Ranking 4 shapes of H₆⁵⁺

Shape I: Sites 1–6 are fixed at (0,0,1), (0,1,0), (1,1,1), (1,2,0), (2,0,1) and (2,2,1), in units of 1.6/√2.
Shape II: Sites 1–6 are fixed at (0,1,0), (1,1,1), (2,0,1), (2,1,2), (3,1,1) and (4,2,1), in units of 1.6/√2.
Shape III: Sites 1–6 are fixed at (0,2,2), (1,0,1), (1,1,0), (1,2,1), (2,0,2) and (3,1,2), in units of 1.6/√2.
Shape IV: Sites 1–6 are fixed at (0,1,0), (1,0,0), (1,2,0), (2,1,0), (2,2,1) and (3,3,1), in units of 1.6/√2.
Each site holds a proton. An electron in ℝ³ has H = −½Δ − Σ Zᵢ/rᵢ in atomic units, Zᵢ being the 6 charges and rᵢ its distances to them. How do I, II, III and IV rank by the ground energy E, and by E + U with the nuclear repulsion U?

Bounds are rounded outwards (lower ones down, upper ones up). Differences and the percentage come from the printed bounds.

First, each one's point group, its repulsion, and the upper bound from an atomic orbital exp(−Zᵢrᵢ) on the best site:
I (Cs): U = 8/1.6 + 2/√5.12 + 4/√7.68 + 1/3.2 is in [7.6397, 7.6398]. Site 3 feels the potential 5/1.6 ≈ 3.13, and gives E ≤ −3.29.
II (C₂): U = 7/1.6 + 1/√5.12 + 2/√7.68 + 2/3.2 + 2/√12.8 + 1/4.8 is in [6.9309, 6.9310]. Site 2 feels the potential 3/1.6 + 1/2.26 + 1/3.58 ≈ 2.60, and gives E ≤ −2.88.
III (C₁): U = 5/1.6 + 1/√5.12 + 6/√7.68 + 2/3.2 + 1/√12.8 is in [6.6365, 6.6366]. Site 2 feels the potential 2/1.6 + 1/2.26 + 2/2.77 ≈ 2.41, and gives E ≤ −2.75.
IV (Cs): U = 7/1.6 + 2/√5.12 + 4/√7.68 + 2/√17.92 is in [7.1747, 7.1748]. Site 3 feels the potential 3/1.6 + 1/2.26 + 1/2.77 ≈ 2.68, and gives E ≤ −2.95.

By Lieb's monotonicity theorem, E can't fall if none of the 15 distances shrinks.
E(I) ≤ E(III): sending I's sites 1–6 to III's 3, 2, 4, 5, 1, 6 stretches R₁₅ from 2.26 to 2.77, R₂₃ from 1.6 to 2.26, R₃₄ from 1.6 to 2.77, R₃₆ from 1.6 to 2.77, R₄₅ from 2.77 to 3.2 and R₅₆ from 2.26 to 3.58.

Write E = −k²/2. Relative to −½Δ + k²/2, each k/rᵢ has the eigenvalue 1/n on the nth shell of Sturmians (hydrogen orbitals with exponent k) about its site. Raising these to 1/(N+1) past shell N can only strengthen the attraction, and dropping them only weaken it, so finite matrices enclose E (Birman–Schwinger). The table has these enclosures, and how many of the 6 pairs they order.
N | I | II | III | IV | by E | by E+U | time
2 | [−4.12, −2.44] | [−4.06, −2.27] | [−3.91, −2.05] | [−4.05, −2.31] | 0 | 0 | 70 ms
4 | [−3.66, −3.51] | [−3.46, −3.11] | [−3.24, −3.00] | [−3.50, −3.22] | 3 | 4 | 0.2 s
6 | [−3.636, −3.609] | [−3.405, −3.350] | [−3.196, −3.158] | [−3.452, −3.409] | 6 | 6 | 0.3 s
8 | [−3.631, −3.618] | [−3.397, −3.378] | [−3.188, −3.172] | [−3.445, −3.429] | 6 | 6 | 1.4 s

With the best bounds above, the differences in E are IV − I in [0.173, 0.202], II − IV in [0.032, 0.067] and III − II in [0.190, 0.225]. So I < IV < II < III. The widest enclosure is 4.4% of the least difference between I and III, 0.43. The differences in E + U are II − III in [0.069, 0.105], IV − II in [0.176, 0.212] and I − IV in [0.262, 0.293]. So III < II < IV < I.